Testing six moments of two qubits

X, Y, Z are Pauli matrices. Does any state have these means?
  (a) ⟨X₁⟩ = −1, ⟨Z₁⟩ = 0, ⟨Z₂⟩ = −0.6, ⟨Y₁Y₂⟩ = 0, ⟨Z₁X₂⟩ = 0.2, ⟨Z₁Z₂⟩ = −0.1
  (b) ⟨X₁⟩ = 0.6, ⟨Z₁⟩ = 0.1, ⟨Z₂⟩ = −0.7, ⟨Y₁Y₂⟩ = −0.5, ⟨Z₁X₂⟩ = −0.3, ⟨Z₁Z₂⟩ = −0.1
  (c) ⟨X₁⟩ = −0.8, ⟨Z₁⟩ = 0, ⟨Z₂⟩ = −0.3, ⟨Y₁Y₂⟩ = −0.6, ⟨Z₁X₂⟩ = 0, ⟨Z₁Z₂⟩ = −0.5
  (d) ⟨X₁⟩ = 0.9, ⟨Z₁⟩ = −0.2, ⟨Z₂⟩ = 0.8, ⟨Y₁Y₂⟩ = 0.1, ⟨Z₁X₂⟩ = 0.4, ⟨Z₁Z₂⟩ = 0

(a) For A = x₁ + x₂·Z₁X₂ + x₃·iY₁X₂ + x₄·Z₂ + x₅·Z₁Z₂ with real x, every state has ⟨A†A⟩ = xᵀMx ≥ 0. Here Mᵢⱼ is the real part of ⟨Oᵢ†Oⱼ⟩, for the operators O in A:
  M₁₁ = 1; M₁₂ = ⟨Z₁X₂⟩; M₁₃ = 0; M₁₄ = ⟨Z₂⟩; M₁₅ = ⟨Z₁Z₂⟩
  M₂₂ = 1; M₂₃ = ⟨X₁⟩; M₂₄ = 0; M₂₅ = 0
  M₃₃ = 1; M₃₄ = −⟨Y₁Y₂⟩; M₃₅ = 0
  M₄₄ = 1; M₄₅ = ⟨Z₁⟩
  M₅₅ = 1
With the given numbers, M = [[1, 0.2, 0, −0.6, −0.1], [0.2, 1, −1, 0, 0], [0, −1, 1, 0, 0], [−0.6, 0, 0, 1, 0], [−0.1, 0, 0, 0, 1]]. No principal 2 × 2 minor is negative. Completing squares,
  10xᵀMx = 10(−x₂ + x₃)² + (2/5)(−3x₁ + 5x₄)² + (1/10)(−x₁ + 10x₅)² + (1/630)(63x₁ + 20x₂)² − (40/63)x₂².

The squared forms are independent, so a negative coefficient makes xᵀMx negative for some x, and no state has these means. For example, A = 1 − 3Z₁X₂ − 3iY₁X₂ + Z₂ demands 20 − 6⟨Z₁X₂⟩ + 2⟨Z₂⟩ + 18⟨X₁⟩ + 6⟨Y₁Y₂⟩ ≥ 0, but 20 − 6·0.2 + 2·(−0.6) + 18·(−1) = −0.4.

(b) With the given numbers, M = [[1, −0.3, 0, −0.7, −0.1], [−0.3, 1, 0.6, 0, 0], [0, 0.6, 1, 0.5, 0], [−0.7, 0, 0.5, 1, 0.1], [−0.1, 0, 0, 0.1, 1]]. Completing squares,
  10xᵀMx = (1/10)(−3x₁ + 10x₂ + 6x₃)² + (1/10)(−x₁ + x₄ + 10x₅)² + (1/100)(30x₁ + 6x₃ − 23x₄)² + (1/15100)(302x₃ + 319x₄)² − (643/302)x₄².

No state has these means: A = 1 + Z₁X₂ − iY₁X₂ + Z₂ demands 4 + 2⟨Z₁X₂⟩ + 2⟨Z₂⟩ − 2⟨X₁⟩ + 2⟨Y₁Y₂⟩ ≥ 0, but 4 + 2·(−0.3) + 2·(−0.7) − 2·0.6 + 2·(−0.5) = −0.2.

(c) With the given numbers, M = [[1, 0, 0, −0.3, −0.5], [0, 1, −0.8, 0, 0], [0, −0.8, 1, 0.6, 0], [−0.3, 0, 0.6, 1, 0], [−0.5, 0, 0, 0, 1]]. Completing squares,
  10xᵀMx = (5/2)(−x₁ + 2x₅)² + (3/10)(5x₁ − 2x₄)² + (2/5)(5x₂ − 4x₃)² + (2/5)(3x₃ + 5x₄)² − (6/5)x₄².

No state has these means: A = 1 − 3Z₁X₂ − 4iY₁X₂ + 3Z₂ demands 35 − 6⟨Z₁X₂⟩ + 6⟨Z₂⟩ + 24⟨X₁⟩ + 24⟨Y₁Y₂⟩ ≥ 0, but 35 + 6·(−0.3) + 24·(−0.8) + 24·(−0.6) = −0.4.

(d) With the given numbers, M = [[1, 0.4, 0, 0.8, 0], [0.4, 1, 0.9, 0, 0], [0, 0.9, 1, −0.1, 0], [0.8, 0, −0.1, 1, −0.2], [0, 0, 0, −0.2, 1]]. Completing squares,
  10xᵀMx = (2/5)(−x₄ + 5x₅)² + (2/5)(5x₁ + 2x₂ + 4x₄)² + (1/10)(9x₂ + 10x₃ − x₄)² + (1/30)(3x₂ − 23x₄)² − (218/15)x₄².

No state has these means: A = 2 − 2Z₁X₂ + 2iY₁X₂ − Z₂ demands 13 − 8⟨Z₁X₂⟩ − 4⟨Z₂⟩ − 8⟨X₁⟩ + 4⟨Y₁Y₂⟩ ≥ 0, but 13 − 8·0.4 − 4·0.8 − 8·0.9 + 4·0.1 = −0.2.